Raising a lower bound for paired electrons, a few operators at a time: two N–H σ bonds and two lone pairs of hydrazine with its N2–H6 bond stretched to 1.85 Å

Hydrazine (H₄N₂, SMILES NN, with its heavy atoms numbered from the left), with its N2–H6 bond stretched from 1.02 to 1.85 Å. Bond lengths in Å: N2–H5 1.02. We keep 8 electrons in 6 delocalized RHF/6-31G* orbitals, named by their main parts, and freeze the other 10. Filled in the mean field: 1 = σ(N2–H5) + sp(N2), 2 = σ(N2–H6) + sp(N2) − sp(N1), 3 = σ(N2–H5) − sp(N2) − sp(N1), 4 = σ(N2–H6) + sp(N1). Empty: 5 = σ*(N2–H6), 6 = σ*(N2–H5).

We keep only the states in which every orbital is empty or holds a pair (seniority zero), so that each orbital is a pseudospin. Let b_p remove the pair from orbital p, and n_p = b_p†b_p. Operators on different orbitals commute, b_p b_p = 0 and b_p b_p† = 1 − n_p. Then H = Σ ε_p n_p + Σ_(p<q) [V_pq n_p n_q + K_pq (b_p†b_q + b_q†b_p)], where ε is the energy of a pair, V the repulsion of two pairs and K the exchange integral. It is defined by these rounded values, in millihartree, and any others are zero.
ε1 = −7553, ε2 = −6074, ε3 = −6335, ε4 = −5288, ε5 = −5327, ε6 = −5041
V12 = 1537, V13 = 1887, V14 = 1476, V15 = 1725, V16 = 2317, V23 = 1579, V24 = 1302, V25 = 1381, V26 = 1443, V34 = 1387, V35 = 1557, V36 = 1754, V45 = 1453, V46 = 1357, V56 = 1552
K12 = 40, K13 = 77, K14 = 44, K15 = 51, K16 = 124, K23 = 119, K24 = 75, K25 = 56, K26 = 30, K34 = 51, K35 = 24, K36 = 50, K45 = 147, K46 = 13, K56 = 22

E₀ is the lowest energy of this H for 4 pairs. Leaving out states can only raise the energy, so a lower bound for this H is not one for the whole active space. ⟨H⟩ is linear in the moments, the expectation values of normal-ordered products. As H is real, we can take the state to be real, so that a product and its adjoint have the same moment. Minimizing ⟨H⟩ over all values of the moments that meet a chosen set of necessary conditions is a semidefinite program, and gives a lower bound (the moment or sum-of-squares hierarchy, or bootstrap).

The conditions that we impose are:
- Products of occupations have the moments of some probability distribution over determinants with 4 pairs. Any other moment has the box bounds ±0.5.
- The square O†O has ⟨O†O⟩ ≥ 0 for every real combination O of the operators in a chosen basis, so that their moment matrix ⟨A†B⟩ is positive semidefinite. The basis can hold products of b, b† and n on up to two orbitals. The matrix has a block for each change in the number of pairs: b (with nb), b† (with nb†), b†b (with 1, n and nn), bb and b†b†. A moment enters the program when it first appears in H or in a condition, so a larger basis can bring new unknowns. So we test a candidate on the known part of its matrix, leaving out the operators whose products with it are new moments.

This H is small enough to diagonalize, so we do that first. To make a trial state, we take the main kets of the exact lowest state, and optimize and round their amplitudes. This trial state, which we don't normalize, gives an upper bound. Its kets list the orbitals that hold a pair.
ψ = 200|1 2 3 4⟩ − 57|1 2 3 5⟩ − 11|2 3 4 6⟩ − 6|1 3 4 5⟩ − 6|1 2 4 6⟩ − 4|2 3 4 5⟩ + 3|2 3 5 6⟩ − 2|1 3 4 6⟩
Its energy is U ≈ −16135.197, and its correlation energy, counted from its first ket, is 53. The orbitals hold 1.99, 2.00, 2.00, 1.85, 0.15 and 0.01 electrons. By the gap we mean U minus the lower bound, and by a gain or loss a rise or fall of the lower bound. We also use E₀ to judge our progress and decide when to stop.

We start with an empty basis. The bound is then −17005.

At each step we look for single operators or small groups that would rule out the current minimizer, and shortlist them, mainly by cheap estimates that use ψ. We try each candidate by solving again, and keep the one that raises the bound most per operator. Those that we show or work through are picked afterwards: the winner, and a sample that favours large gains and violations. Choices are made before rounding, and ties or very near ties are broken arbitrarily. Gains, losses and computed bounds follow from the rounded gaps, so a very small gain or loss shows as zero. Moments, matrix entries, weights and other diagnostics are each rounded from unrounded values, so they can disagree in the last digits, or show as zero when small. Numbers are computed in floating point unless they are called proved. Proved bounds are rounded outwards, and the windows between them come from the printed numbers, as do percentages. By the minimizer we mean the optimal moments, taken near their analytic centre if they aren't unique.

The dual solution is a certificate: it writes ⟨H⟩ as the bound plus nonnegative terms, such as weighted squares. A term's slack is its value in ψ, so the slacks add up to the gap and show where the bound, or ψ, falls short. In a tight certificate, an operator's square can therefore have a large weight only if the operator nearly annihilates ψ. A certificate's split into squares isn't unique, so squares that we quote in different places can come from different splits.

Step 1. The gap is 870. We try 13 candidates, and show 9.
Terms with most slack, taking at most one from each block: 238(0.5 + ⟨b2†b3⟩) has 119; 248(0.5 + ⟨b1†b6⟩) has 110.
(a) The minimizer has ⟨b2†b4⟩ = −0.5 (0.01 in ψ; coefficient 150 in ⟨H⟩, counting every term with this moment), ⟨b2†b3⟩ = −0.5 (0.00 in ψ; coefficient 238 in ⟨H⟩), ⟨b3†b4⟩ = −0.5 (0.00 in ψ; coefficient 102 in ⟨H⟩), ⟨n2⟩ = 1, ⟨n3⟩ = 1 and ⟨n4⟩ = 1. For O = b2† + b3† + b4†,
⟨O†O⟩ = [1 − ⟨n2⟩] + [1 − ⟨n3⟩] + [1 − ⟨n4⟩] + 2⟨b2†b3⟩ + 2⟨b2†b4⟩ + 2⟨b3†b4⟩ = 0.00 + 0.00 + 0.00 − 1.00 − 1.00 − 1.00 = −3.00, against 0.09 in ψ.
Adding b2†, b3† and b4† would constrain ⟨b2†b3⟩, ⟨b2†b4⟩ and ⟨b3†b4⟩, whose box-bound terms have slack 119 + 76 + 51 = 246. They gain 245.
(b) The minimizer has ⟨n2n3⟩ = 1. For O = b3† + n3b2†,
⟨O†O⟩ = [1 − ⟨n3⟩] + [⟨n3⟩ − ⟨n2n3⟩] + 2⟨b2†b3⟩ = 0.00 + 0.00 − 1.00 = −1.00, against less than 0.01 in ψ.
Adding b3† and n3b2† would constrain ⟨b2†b3⟩, whose box-bound term has slack 119. They gain 119.
Gains from other candidates: n4 and b4†b5 → 104; b1, b5 and b6 → 182; b1†, b2† and b4† → 159; b1†, b3† and b4† → 172; b1†, b4† and b5† → 198; b2†, b4† and b5† → 234; n2b3† and n3b2† → 119.
We keep b2†, b3† and b4†.

Step 2. The gap is 625. We try 18 candidates, and show 8.
Terms with most slack: 248(0.5 + ⟨b1†b6⟩) has 110; 154(0.5 + ⟨b1†b3⟩) has 77.
(a) The minimizer has ⟨b1†b2⟩ = −0.5 (0.00 in ψ; coefficient 80 in ⟨H⟩) and ⟨b2†b6⟩ = −0.5 (−0.01 in ψ; coefficient 60 in ⟨H⟩). For A = b1†, B = b2†, C = b5† and D = b6†,
⟨A†A⟩ = 1 − ⟨n1⟩ = 0
⟨A†B⟩ = ⟨b1†b2⟩ = −0.5, ⟨B†B⟩ = 1 − ⟨n2⟩ = 0
⟨A†C⟩ = ⟨b1†b5⟩ = −0.5, ⟨B†C⟩ = ⟨b2†b5⟩ = −0.5, ⟨C†C⟩ = 1 − ⟨n5⟩ = 1
⟨A†D⟩ = ⟨b1†b6⟩ = −0.5, ⟨B†D⟩ = ⟨b2†b6⟩ = −0.5, ⟨C†D⟩ = ⟨b5†b6⟩ = −0.5, ⟨D†D⟩ = 1 − ⟨n6⟩ = 1
So O = A + B + 0.6C + 0.6D has ⟨O†O⟩ = −3.0, against 0.57 in ψ.
Adding b1†, b5† and b6† would constrain ⟨b1†b6⟩, ⟨b1†b3⟩, ⟨b4†b5⟩, ⟨b2†b5⟩ and 8 more, whose box-bound terms have slack 110 + 77 + 70 + 53 + 269 = 579. They gain 607, and separately they gain 161, 183 and 89.
(b) The minimizer has ⟨b1†b2⟩ = −0.5 (0.00 in ψ; coefficient 80 in ⟨H⟩), ⟨n1⟩ = 1 and ⟨n2⟩ = 1. For O = b1† + b2†,
⟨O†O⟩ = [1 − ⟨n1⟩] + [1 − ⟨n2⟩] + 2⟨b1†b2⟩ = 0.00 + 0.00 − 1.00 = −1.00, against 0.01 in ψ.
Adding b1† would constrain ⟨b1†b3⟩, ⟨b1†b4⟩ and ⟨b1†b2⟩, whose box-bound terms have slack 77 + 44 + 40 = 161. It gains 161.
(c) The minimizer has ⟨b1†b4⟩ = −0.5 (0.01 in ψ; coefficient 88 in ⟨H⟩), ⟨n4⟩ = 1 and ⟨n1n4⟩ = 1. For O = b4† + n4b1†,
⟨O†O⟩ = [1 − ⟨n4⟩] + [⟨n4⟩ − ⟨n1n4⟩] + 2⟨b1†b4⟩ = 0.00 + 0.00 − 1.00 = −1.00, against 0.09 in ψ.
Adding n4b1† would bring in the new moments ⟨n4b1†b2⟩ and ⟨n4b1†b3⟩, and constrain ⟨b1†b4⟩, whose box-bound term has slack 44. It gains 44.
Gains from other candidates: n4 and b4†b5 → 104; b1, b5 and b6 → 181; b5† → 183; n2b6† → 29; n4b5† → 104.
We keep b1†, b5† and b6†. To see why b1† and b6† go together, note that b1†|2 3 4 6⟩ = b6†|1 2 3 4⟩. These kets have amplitudes −11 and 200 in ψ, so they cancel in b1† + 0.055 b6†. Its square averages to 0.00037 in ψ, against 0.0034 for b1† alone. The new certificate has b6† in the square of b1† + 0.4 b3† + 0.24 b2† + 0.1 b6† + …, with weight 1303, and its cross terms with b6† supply all of the coefficient 248 of ⟨b1†b6⟩ in ⟨H⟩.

Step 3. The gap is 17.89. We try 12 candidates, and show 8.
Terms with most slack: 29(0.5 + ⟨b5†b6⟩) has 14.6.
(a) The minimizer has ⟨b5†b6⟩ = −0.5 (0.00 in ψ; coefficient 44 in ⟨H⟩), ⟨n6⟩ = 0 and ⟨n5n6⟩ = 0. For O = n6b5† + 0.4 b6†,
⟨O†O⟩ = [⟨n6⟩ − ⟨n5n6⟩] + 0.16[1 − ⟨n6⟩] + 0.8⟨b5†b6⟩ = 0.00 + 0.16 − 0.40 = −0.24, against 0.16 in ψ.
Adding n6b5† would bring in 4 new moments, and constrain ⟨b5†b6⟩, whose box-bound term has slack 14.6. It gains 14.01.
(b) For O = b5†b6 + 0.4,
⟨O†O⟩ = [⟨n6⟩ − ⟨n5n6⟩] + 0.16 + 0.8⟨b5†b6⟩ = 0.00 + 0.16 − 0.40 = −0.24, against 0.16 in ψ.
Adding the constant and b5†b6 would constrain ⟨b5†b6⟩, whose box-bound term has slack 14.6. They gain 14.01.
Gains from other candidates: n5 and b5†b6 → 14.48; b6†b5 and n6 → 14.47; b5 and b6 → 14.47; n6b4† → 3.78; n5b6† → 6.35; n5b6† and n6b5† → 14.48.
We keep n6b5†. The new certificate has n6b5† in the square of n6b5† + 0.03 b6†, with weight 417, and its cross terms with n6b5† supply 29 of the coefficient 44 of ⟨b5†b6⟩ in ⟨H⟩.

If a square averages to −v at the minimizer, forcing it up to zero should raise the bound by about kv²/2, where k is its stiffness. A new operator often gains more than that, since it allows other squares too. One extra solve gives the stiffness of every square: 1/k = gᵀ(∇²Φ)⁻¹g, where g is the gradient of that average with respect to the independent moments, and Φ = −μ Σ log det is the interior-point solver's barrier, summed over the blocks and scalar inequalities, at the central path's point with μ = gap/200. These estimates can be a poor guide, so we leave them out at steps where box bounds account for much of the gap, and out of a step's table, or its set of worked examples, if that has an estimate far above the gap.

Step 4. The gap is 3.88. We try 13 candidates, and show 10.
Terms with most slack: the square of n6b5† + 0.78 b1† + 0.67 b3† + 0.45 b2† + … with weight 287 has 2.7.
(a) The minimizer has ⟨n6⟩ = 0.0012 (0.0039 in ψ), ⟨b1†b6⟩ = −0.066 (−0.055 in ψ; coefficient 248 in ⟨H⟩) and ⟨n1n6⟩ = 0. For O = n6b1† + 0.07 b6†,
⟨O†O⟩ = [⟨n6⟩ − ⟨n1n6⟩] + 0.0049[1 − ⟨n6⟩] + 0.14⟨b1†b6⟩ = 0.0012 + 0.0049 − 0.0092 = −0.0031, against 0.00024 in ψ.
Adding n6b1† would bring in the new moments ⟨n6b1†b2⟩, ⟨n6b1†b3⟩ and ⟨n6b1†b4⟩, and give the enlarged matrix the lowest eigenvalue −0.0051, whose eigenvector's square has stiffness 33000, which suggests a gain of 0.43. It gains 0.33.
(b) The minimizer has ⟨b3†b6⟩ = −0.055 (−0.028 in ψ; coefficient 100 in ⟨H⟩) and ⟨n3n6⟩ = 0.0012. For O = n6b3† + 0.06 b6†,
⟨O†O⟩ = [⟨n6⟩ − ⟨n3n6⟩] + 0.0036[1 − ⟨n6⟩] + 0.12⟨b3†b6⟩ = 0.0000 + 0.0036 − 0.0066 = −0.0030, against 0.0011 in ψ.
Adding n6b3† would bring in the new moments ⟨n6b1†b3⟩, ⟨n6b2†b3⟩ and ⟨n6b3†b4⟩, and give eigenvalue −0.0049 and stiffness 46000, so we expect 0.55. It gains 0.77.
(c) The minimizer has ⟨n6b1†b5⟩ = 0.0023 (0.0000 in ψ; coefficient 0 in ⟨H⟩) and ⟨n5n6⟩ = 0. For O = b1b6 − b5b6,
⟨O†O⟩ = ⟨n1n6⟩ + ⟨n5n6⟩ − 2⟨n6b1†b5⟩ = 0.0000 + 0.0000 − 0.0046 = −0.0046, against 0.0011 in ψ.
Adding b1b6 and b5b6 would give eigenvalue −0.0023 and stiffness 180000, so we expect 0.48. They gain 0.51.
Gains from other candidates: the constant and b3†b6 → 0.76; b1†b5, b6†b1 and n6 → 1.38; b1†b6 and b5†b6 → 0.33; b6†b4, b6†b5 and n6 → 0.57; b1, b3 and b6 → 1.12; n1b5† → 0.25; n5b6† → 0.47.
We keep n6b3†. Note that n6b3†|1 2 4 6⟩ = b6†|1 2 3 4⟩. These kets have amplitudes −6 and 200 in ψ, so they cancel in n6b3† + 0.03 b6†. Its square averages to 0.000068 in ψ, against 0.00083 for n6b3† alone. The new certificate has n6b3† in the square of n6b3† − 0.4 b3† + 0.022 b6† + …, with weight 1855, and its cross terms with n6b3† supply 82 of the coefficient 100 of ⟨b3†b6⟩ in ⟨H⟩.

Step 5. The gap is 3.11. We try 14 candidates, and show 9.
(a) The minimizer has ⟨b5†b6⟩ = −0.035 (0.00 in ψ; coefficient 44 in ⟨H⟩), ⟨n5⟩ = 0.08, ⟨n6⟩ = 0.003 and ⟨n5n6⟩ = 0.001. For O = n6b5† + 0.4 n5b6†,
⟨O†O⟩ = [⟨n6⟩ − ⟨n5n6⟩] + 0.16[⟨n5⟩ − ⟨n5n6⟩] + 0.8⟨b5†b6⟩ = 0.0020 + 0.0126 − 0.0280 = −0.0134, against 0.017 in ψ.
Adding n5b6† would bring in 4 new moments, and give eigenvalue −0.012 and stiffness 2200, so we expect 0.16. It gains 0.47.
(b) The minimizer has ⟨n6b1†b5⟩ = 0.0024 (0.0000 in ψ; coefficient 0 in ⟨H⟩), ⟨n6b1†b3⟩ = 0.0025 (0.0015 in ψ; coefficient 0 in ⟨H⟩), ⟨n1n6⟩ = 0 (0.0009 in ψ), ⟨n3n6⟩ = 0.001 and ⟨n6b3†b5⟩ = 0.0013. For O = n6b1 − 0.5 n6b3 − 0.5 n6b5,
⟨O†O⟩ = ⟨n1n6⟩ + 0.25⟨n3n6⟩ + 0.25⟨n5n6⟩ − ⟨n6b1†b3⟩ − ⟨n6b1†b5⟩ + 0.5⟨n6b3†b5⟩ = 0.0000 + 0.0003 + 0.0003 − 0.0025 − 0.0024 + 0.0007 = −0.0036, against 0.00022 in ψ.
Adding n6b1, n6b3 and n6b5 would give eigenvalue −0.0024 and stiffness 520000, so we expect 1.5. They gain 1.61.
(c) For O = b1b6 − 0.5 b3b6 − 0.5 b5b6,
⟨O†O⟩ = ⟨n1n6⟩ + 0.25⟨n3n6⟩ + 0.25⟨n5n6⟩ − ⟨n6b1†b3⟩ − ⟨n6b1†b5⟩ + 0.5⟨n6b3†b5⟩ = 0.0000 + 0.0003 + 0.0003 − 0.0025 − 0.0024 + 0.0007 = −0.0036, against 0.00022 in ψ.
Adding b1b6, b3b6 and b5b6 would give eigenvalue −0.0024 and stiffness 520000, so we expect 1.5. They gain 1.61.
Gains from other candidates: b1†b5, b3†b1 and n6 → 1.16; b6†b4, b6†b5 and n6 → 0.50; n3b1† → 0.02; n1b5† → 0.02; n6b1† → 0.11; b1b6 and b3b6 → 0.54.
We keep n6b1, n6b3 and n6b5. The new certificate has n6b3 in the square of n6b1 − 0.6 n6b3 − 0.49 n6b5, with weight 601.

Step 6. The gap is 1.503. We try 14 candidates, and show 8.
Slack in each block or other part of the certificate, leaving out any that rounds to zero: determinants 0.15, b 0.15, b† 1.20.
Terms with most slack: the square of b1† + 0.4 b2† + 0.35 n6b5† − 0.31 n6b3† + … with weight 865 has 0.89.
The off-diagonal moments that lower the minimizer's energy most, relative to ψ, are ⟨b5†b6⟩ = −0.032 (0.001 in ψ; coefficient 44 in ⟨H⟩), ⟨b3†b6⟩ = −0.035 (−0.028 in ψ; coefficient 100 in ⟨H⟩), ⟨b2†b6⟩ = −0.020 (−0.009 in ψ; coefficient 60 in ⟨H⟩) and ⟨b3†b5⟩ = −0.004 (0.000 in ψ; coefficient 48 in ⟨H⟩).
add | lowest eigenvector of the enlarged matrix | eigenvalue −v | eigenvector's square in ψ | k | kv²/2 | gain
b6†b1, b6†b5, n6 | 0.9 n6 + 0.4 b6†b5 + 0.06 b6†b1 | −0.012 | 0.010 | 1300 | 0.094 | 0.486
b6†b4, b6†b5, n6 | 0.7 n6 + 0.7 b6†b5 + 0.2 b6†b4 | −0.030 | 0.0037 | 500 | 0.23 | 0.312
b1, b5, b6 | 0.9 b6 + 0.3 b5 + 0.06 b1 − 0.04 n6b1 + … | −0.012 | 0.010 | 1300 | 0.094 | 0.486
b4, b5, b6 | 0.7 b6 + 0.7 b5 + 0.2 b4 − 0.03 n6b3 + … | −0.029 | 0.0038 | 530 | 0.22 | 0.311
n6b1† | 0.8 n6b1† + 0.5 b1† + 0.08 n6b5† + 0.08 b6† + … | −0.0026 | 0.00007 | 17000 | 0.057 | 0.043
n5b2†, n6b2† | 0.6 n5b2† + 0.6 b2† − 0.5 n6b2† − 0.2 n6b5† + … | −0.00095 | 0.000066 | 140000 | 0.063 | 0.044
n5b6† | 0.9 n6b5† + 0.3 n5b6† + … | −0.010 | 0.014 | 970 | 0.049 | 0.118
b2†b6†, b5†b6† | b2†b6† + 0.03 b5†b6† | −0.00086 | <0.000001 | 160000 | 0.059 | 0.024
We keep b6†b1, b6†b5 and n6. Note that n6|2 3 4 6⟩ = b6†b1|1 2 3 4⟩. These kets have amplitudes −11 and 200 in ψ, so they cancel in n6 + 0.055 b6†b1. Its square averages to 0.00092 in ψ, against 0.0039 for n6 alone. The new certificate has b6†b1 in the square of n6 + 0.08 b6†b5 + 0.06 b6†b1, with weight 167.

Step 7. The gap is 1.017. We try 15 candidates, and show 8.
(a) The minimizer has ⟨b5†b6⟩ = −0.0051 (0.001 in ψ; coefficient 44 in ⟨H⟩), ⟨b4†b6⟩ = −0.013 (0.000 in ψ; coefficient 26 in ⟨H⟩), ⟨n4⟩ = 0.92, ⟨n5⟩ = 0.077, ⟨n6⟩ = 0.004 and ⟨b4†b5⟩ = −0.263. For O = b5 + b6 + 0.3 b4,
⟨O†O⟩ = ⟨n5⟩ + ⟨n6⟩ + 0.09⟨n4⟩ + 2⟨b5†b6⟩ + 0.6⟨b4†b5⟩ + 0.6⟨b4†b6⟩ = 0.0770 + 0.0040 + 0.0828 − 0.0102 − 0.1578 − 0.0078 = −0.0120, against 0.0079 in ψ.
Adding b4, b5 and b6 would bring in the new moment ⟨n6b1†b4⟩, and give eigenvalue −0.0060 and stiffness 5500, so we expect 0.10. They gain 0.115, though none of them helps alone.
(b) The minimizer has ⟨b5†b6⟩ = −0.005 (0.001 in ψ; coefficient 44 in ⟨H⟩). For A = n6, B = b6†b5, C = b6†b1 and D = b6†b3,
⟨A†A⟩ = ⟨n6⟩ = 0.00374
⟨A†B⟩ = ⟨b5†b6⟩ = −0.0051, ⟨B†B⟩ = ⟨n5⟩ − ⟨n5n6⟩ = 0.075
⟨A†C⟩ = ⟨b1†b6⟩ = −0.0567, ⟨B†C⟩ = ⟨b1†b5⟩ − ⟨n6b1†b5⟩ = −0.019, ⟨C†C⟩ = ⟨n1⟩ − ⟨n1n6⟩ = 1.00
⟨A†D⟩ = ⟨b3†b6⟩ = −0.029, ⟨B†D⟩ = ⟨b3†b5⟩ − ⟨n6b3†b5⟩ = −0.01, ⟨C†D⟩ = ⟨b1†b3⟩ − ⟨n6b1†b3⟩ = 0.00, ⟨D†D⟩ = ⟨n3⟩ − ⟨n3n6⟩ = 1.00
So O = A + 0.1B + 0.06C + 0.03D has ⟨O†O⟩ = −0.00086, against 0.0010 in ψ.
Adding b6†b3 would give eigenvalue −0.00085 and stiffness 830000, so we expect 0.30. It gains 0.176.
Gains from other candidates: n1 and b1†b6 → 0.014; b6†b4 → 0.121; n1b2† and n2b1† → 0.021; n6b2† → 0.021; n6b4† → 0.054; b4†b6† and b5†b6† → 0.054.
We keep b6†b3.

Step 8. The gap is 0.841. We try 14 candidates, and show 9.
Slack by part: determinants 0.18, b†b 0.11, b 0.08, b† 0.47.
Terms with most slack: the square of b2† + 0.62 b4† + 0.41 b1† + 0.22 b5† + … with weight 623 has 0.37; 53⟨n2n3n4n6⟩ has 0.15; the square of n6 + 0.06 b6†b1 + 0.05 b6†b5 + 0.03 b6†b3 with weight 269 has 0.11.
Off the diagonal, the energy is lowered most by ⟨b2†b6⟩ = −0.021 (−0.009 in ψ; coefficient 60 in ⟨H⟩), ⟨b1†b6⟩ = −0.0561 (−0.0545 in ψ; coefficient 248 in ⟨H⟩), ⟨b4†b6⟩ = −0.014 (0.000 in ψ; coefficient 26 in ⟨H⟩) and ⟨b3†b5⟩ = −0.005 (0.000 in ψ; coefficient 48 in ⟨H⟩).
add | eigenvector | −v | in ψ | k | kv²/2 | gain
b6†b4 | 0.8 b6†b5 + 0.6 n6 + 0.2 b6†b4 + … | −0.0062 | 0.0030 | 6900 | 0.13 | 0.167
b2, b4, b5 | 0.8 b5 − 0.6 n6b5 + 0.2 b4 − 0.03 n6b3 + … | −0.0012 | 0.00053 | 190000 | 0.14 | 0.086
b4, b5 | 0.8 b5 − 0.6 n6b5 + 0.2 b4 + … | −0.00078 | 0.00088 | 180000 | 0.055 | 0.054
b4, b5, b6 | 0.7 b5 + 0.6 b6 − 0.3 n6b5 + 0.2 b4 + … | −0.0046 | 0.0031 | 8400 | 0.089 | 0.146
n1b2† | 0.8 n1b2† − 0.5 b1† + 0.4 b2† | −0.0010 | 0.00083 | 92000 | 0.046 | 0.022
n6b1† | 0.9 b1† − 0.5 n6b1† + … | −0.00016 | 0.000002 | 1900000 | 0.024 | 0.044
n6b2† | 0.9 b2† − 0.5 n6b2† + 0.03 b5† + … | −0.00053 | 0.000018 | 360000 | 0.051 | 0.021
n6b4† | 0.8 b4† − 0.5 n6b4† + 0.2 b5† − 0.06 n6b5† + … | −0.0010 | 0.00008 | 160000 | 0.080 | 0.078
b4†b6†, b5†b6† | b4†b6† + 0.3 b5†b6† | −0.0017 | <0.00001 | 65000 | 0.094 | 0.078
We keep b6†b4. Note that b6†b5|1 2 3 5⟩ = b6†b4|1 2 3 4⟩. These kets have amplitudes −57 and 200 in ψ, so they cancel in b6†b5 + 0.28 b6†b4. Its square averages to 0.0013 in ψ, against 0.076 for b6†b5 alone. The new certificate has b6†b4 in the square of b6†b5 + 0.32 n6 + 0.29 b6†b4 + …, with weight 50, and its cross terms with b6†b4 supply 9.1 of the coefficient 26 of ⟨b4†b6⟩ in ⟨H⟩.

Step 9. The gap is 0.674. We try 14 candidates, and show 6.
add | eigenvector | −v | in ψ | k | kv²/2 | gain
b1†b4 | 0.7 n6 + 0.7 b1†b4 + 0.04 b6†b1 | −0.12 | 0.002 | 11 | 0.079 | 0.072
b4 | n6b1 + 0.1 b4 − 0.08 n6b3 + … | −0.016 | 0.017 | 170 | 0.022 | 0.073
n6b4 | 0.7 n6b1 + 0.7 n6b4 + … | −0.12 | 0.002 | 11 | 0.079 | 0.074
n6b1† | 0.7 n6b1† + 0.7 b4† + 0.2 b5† + 0.04 b6† + … | −0.12 | 0.001 | 12 | 0.086 | 0.076
n6b4† | 0.7 n6b4† + 0.7 b1† + 0.04 b6† + … | −0.12 | <0.001 | 11 | 0.079 | 0.079
b1b6, b4b6 | 0.7 b1b6 + 0.7 b4b6 | −0.12 | 0.002 | 11 | 0.079 | 0.072
We keep n6b4†. The new certificate has n6b4† in the square of n6b4† − 0.53 b4† + 0.3 n6b5† + 0.002 b6† + …, with weight 943, and its cross terms with n6b4† supply 4.6 of the coefficient 26 of ⟨b4†b6⟩ in ⟨H⟩.

Step 10. The gap is 0.595. We try 15 candidates.
Terms with most slack: the square of b2† + 0.26 b1† + 0.16 b3† + 0.15 n6b4† + … with weight 937 has 0.27; the square of n6b1 − 0.49 n6b3 + 0.04 n6b5 with weight 502 has 0.09; 75⟨n1n3n4n5⟩ has 0.06.
As a check, we then solve for each operator not yet in block b†, with these gains: n1b2† → 0.074; n2b1† → 0.015; n1b3† → 0.000; n3b1† → 0.000; n1b4† → 0.001; n4b1† → 0.000; n1b5† → 0.000; n5b1† → 0.000; n1b6† → 0.002; n6b1† → 0.003; n2b3† → 0.000; n3b2† → 0.000; n2b4† → 0.000; n4b2† → 0.000; n2b5† → 0.000; n5b2† → 0.000; n2b6† → 0.000; n6b2† → 0.067; n3b4† → 0.000; n4b3† → 0.000; n3b5† → 0.000; n5b3† → 0.001; n3b6† → 0.000; n4b5† → 0.000; n5b4† → 0.000; n4b6† → 0.000; n5b6† → 0.000.
The best of these is also the best of our candidates. We keep n1b2†.

Step 11. The gap is 0.521. We try 15 candidates, and show 9.
Slack by part: determinants 0.01, b†b 0.06, b 0.08, b† 0.37.
(a) The minimizer has ⟨n1b2†b6⟩ = −0.028 (−0.009 in ψ; coefficient 0 in ⟨H⟩). For A = b1†b2† and B = b1†b6†,
⟨A†A⟩ = 1 − ⟨n1⟩ − ⟨n2⟩ + ⟨n1n2⟩ = 0.000
⟨A†B⟩ = ⟨b2†b6⟩ − ⟨n1b2†b6⟩ = 0.0070, ⟨B†B⟩ = 1 − ⟨n1⟩ − ⟨n6⟩ + ⟨n1n6⟩ = 0.000
So O = A − B has ⟨O†O⟩ = −0.014, against 0.0004 in ψ.
Adding b1†b2† and b1†b6† would give eigenvalue −0.0066 and stiffness 6900, so we expect 0.15. They gain 0.031.
(b) The minimizer has ⟨n1b2†b6⟩ = −0.028 (−0.009 in ψ; coefficient 0 in ⟨H⟩) and ⟨b2†b6⟩ = −0.021 (−0.009 in ψ; coefficient 60 in ⟨H⟩). For A = n6b2†, B = n1b2† and C = b6†,
⟨A†A⟩ = ⟨n6⟩ − ⟨n2n6⟩ = 0.0005
⟨A†B⟩ = ⟨n1n6⟩ − ⟨n1n2n6⟩ = 0, ⟨B†B⟩ = ⟨n1⟩ − ⟨n1n2⟩ = 0.0009
⟨A†C⟩ = ⟨b2†b6⟩ = −0.021, ⟨B†C⟩ = ⟨n1b2†b6⟩ = −0.028, ⟨C†C⟩ = 1 − ⟨n6⟩ = 1.00
So O = A + 0.9B + 0.05C has ⟨O†O⟩ = −0.00089, against 0.0017 in ψ.
Adding n6b2† would bring in the new moment ⟨n6b1†b2⟩, and give eigenvalue −0.00061 and stiffness 250000, so we expect 0.047. It gains 0.075.
(c) The minimizer has ⟨n1n6b2†b3⟩ = 0.0008 (0.0003 in ψ; coefficient 0 in ⟨H⟩). For A = n1n6, B = b3†b2 and C = b1†b3,
⟨A†A⟩ = ⟨n1n6⟩ = 0.00076
⟨A†B⟩ = ⟨n1n6b2†b3⟩ = 0.00078, ⟨B†B⟩ = ⟨n2⟩ − ⟨n2n3⟩ = 0.0008
⟨A†C⟩ = ⟨n6b1†b3⟩ = 0.0015, ⟨B†C⟩ = 0, ⟨C†C⟩ = ⟨n3⟩ − ⟨n1n3⟩ = 0.0034
So O = A − 0.7B − 0.4C has ⟨O†O⟩ = −0.00060, against 0.00026 in ψ.
Adding b1†b3, b3†b2 and n1n6 would bring in 9 new moments, and give eigenvalue −0.00039 and stiffness 2700000, so we expect 0.21. They gain 0.176, though none of them helps alone.
Gains from other candidates: b1†b2 and b1†b5 → 0.029; n2b1† → 0.008; n1b4† → 0.033; n1b5† → 0.032; n1b6† → 0.034; b1†b2† and b1†b5† → 0.032.
We keep n6b2†. The new certificate has n6b2† in the square of n6b2† − 0.54 b2† + 0.1 n6b3† + 0.07 n6b4† + …, with weight 2218.

Step 12. The gap is 0.446. We try 15 candidates, and show 8.
(a) The minimizer has ⟨b2†b6⟩ = −0.020 (−0.009 in ψ; coefficient 60 in ⟨H⟩). For A = n6, B = b6†b1, C = b6†b3 and D = b6†b2,
⟨A†A⟩ = ⟨n6⟩ = 0.00385
⟨A†B⟩ = ⟨b1†b6⟩ = −0.0553, ⟨B†B⟩ = ⟨n1⟩ − ⟨n1n6⟩ = 0.996
⟨A†C⟩ = ⟨b3†b6⟩ = −0.0276, ⟨B†C⟩ = ⟨b1†b3⟩ − ⟨n6b1†b3⟩ = 0.000, ⟨C†C⟩ = ⟨n3⟩ − ⟨n3n6⟩ = 1.00
⟨A†D⟩ = ⟨b2†b6⟩ = −0.0201, ⟨B†D⟩ = ⟨b1†b2⟩ − ⟨n6b1†b2⟩ = 0.00, ⟨C†D⟩ = ⟨b2†b3⟩ − ⟨n6b2†b3⟩ = 0.00, ⟨D†D⟩ = ⟨n2⟩ − ⟨n2n6⟩ = 1.00
So O = A + 0.06B + 0.03C + 0.02D has ⟨O†O⟩ = −0.00036, against 0.00022 in ψ.
Adding b6†b2 would give eigenvalue −0.00069 and stiffness 500000, so we expect 0.12. It gains 0.114.
(b) For A = b3† and B = n3b1†,
⟨A†A⟩ = 1 − ⟨n3⟩ = 0.00079
⟨A†B⟩ = ⟨b1†b3⟩ = 0.00163, ⟨B†B⟩ = ⟨n3⟩ − ⟨n1n3⟩ = 0.00305
So O = A − 0.5B has ⟨O†O⟩ = −0.000078, against 0.00015 in ψ.
Adding n3b1† would bring in 7 new moments, and give eigenvalue −0.000076 and stiffness 3500000, so we expect 0.010. It gains 0.015.
(c) For A = n1b3† and B = b1†,
⟨A†A⟩ = ⟨n1⟩ − ⟨n1n3⟩ = 0.00038
⟨A†B⟩ = ⟨b1†b3⟩ = 0.00163, ⟨B†B⟩ = 1 − ⟨n1⟩ = 0.0035
So O = A − 0.4B has ⟨O†O⟩ = −0.00036, against 0.00015 in ψ.
Adding n1b3† would bring in 5 new moments, and give eigenvalue −0.00053 and stiffness 280000, so we expect 0.039. It gains 0.015.
Gains from other candidates: b1†b2, b1†b3 and n1n6 → 0.088; b1†b3, b3†b2 and n1n6 → 0.129; b2 and n1b2 → 0.116; b3, n1b3 and n6b2 → 0.089; b1b6, b2b6 and b3b6 → 0.066.
We keep b6†b2.

With 20 operators added, the bound is −16135.529 and the gap is 0.332. We stop here, because little is left to gain in this way.

Gains from completing one block: b†b → 0.116; b → 0.114; b† → 0.116; bb → 0.041; b†b† → 0.097.
Putting every allowed operator into the basis would leave a gap of 0.216.

A cheaper search takes the candidate with the highest score per operator at each step, without trying the others. Let −v be the lowest eigenvalue that the candidate's block would have at the minimizer, and s the average in ψ of that eigenvector's square. From the same start, each score picks up to 14 operators, and stops sooner if it finds no candidate that fits. These are its picks, and the gap after each:
By the violation v: b1†, b2† and b4† → 711; b3† → 464; b5† → 230.6; b6† → 17.89; n5b6† and n6b5† → 3.41; n6b1† → 2.319; n6b3† → 2.136; b5†b4, n5 and b5†b6 → 1.922; n1b3† → 0.767.
By the relative violation v/(v + s): b2† and b3† → 751; b1† → 634; b4† → 464; n4b5† → 361; n2b5† → 305; n3b5† → 281.0; b5† → 230.6; b6† → 17.89; n6b1† → 16.94; n6b3† → 16.87; n1b3† → 15.84; n6b2† → 15.82; n1b2† → 15.82.
By their product v²/(v + s): b1†, b3† and b4† → 698; b2† → 464; b5† → 230.6; b6† → 17.89; n5b6† and n6b5† → 3.41; n6b1† → 2.319; n6b3† → 2.136; n1b3† → 1.143; b5†b4, n5 and b5†b6 → 0.767.
The search above left 1.017 after 14 operators.

The sum-of-squares certificate for the conditions that we chose, rounded to rational numbers and verified in exact arithmetic, proves E₀ ≥ −16135.530. These are some of its main squares:
weight | operator | slack
2246 | n6b2† − 0.54 b2† + 0.11 n6b3† + 0.07 n6b4† + … | 0.038
1761 | b1† + 0.12 n6b3† + 0.06 b6† + 0.05 b2† + … | 0.018
1515 | n6b3† − 0.49 b3† + 0.05 n6b4† + 0.03 n6b5† + … | 0.036
937 | n6b4† − 0.53 b4† + 0.3 n6b5† − 0.15 b5† + … | 0.023
553 | b2† − 0.11 n1b2† + 0.09 b3† + 0.07 b4† + … | 0.028
312 | n6 + 0.06 b6†b5 + 0.06 b6†b1 + 0.03 b6†b3 + … | 0.043
Note that b4†|1 2 3 5⟩ = b5†|1 2 3 4⟩. These kets have amplitudes −57 and 200 in ψ, so they cancel in b4† + 0.28 b5†. Its square averages to 0.00010 in ψ, against 0.075 for b4† alone.

With the trial state, we have proved −16135.530 ≤ E₀ ≤ −16135.197, a window of 0.333, or 0.63% of ψ's correlation energy. Our earlier diagonalization gave E₀ ≈ −16135.414, so the lower bound is off by 0.116 and the upper by 0.217.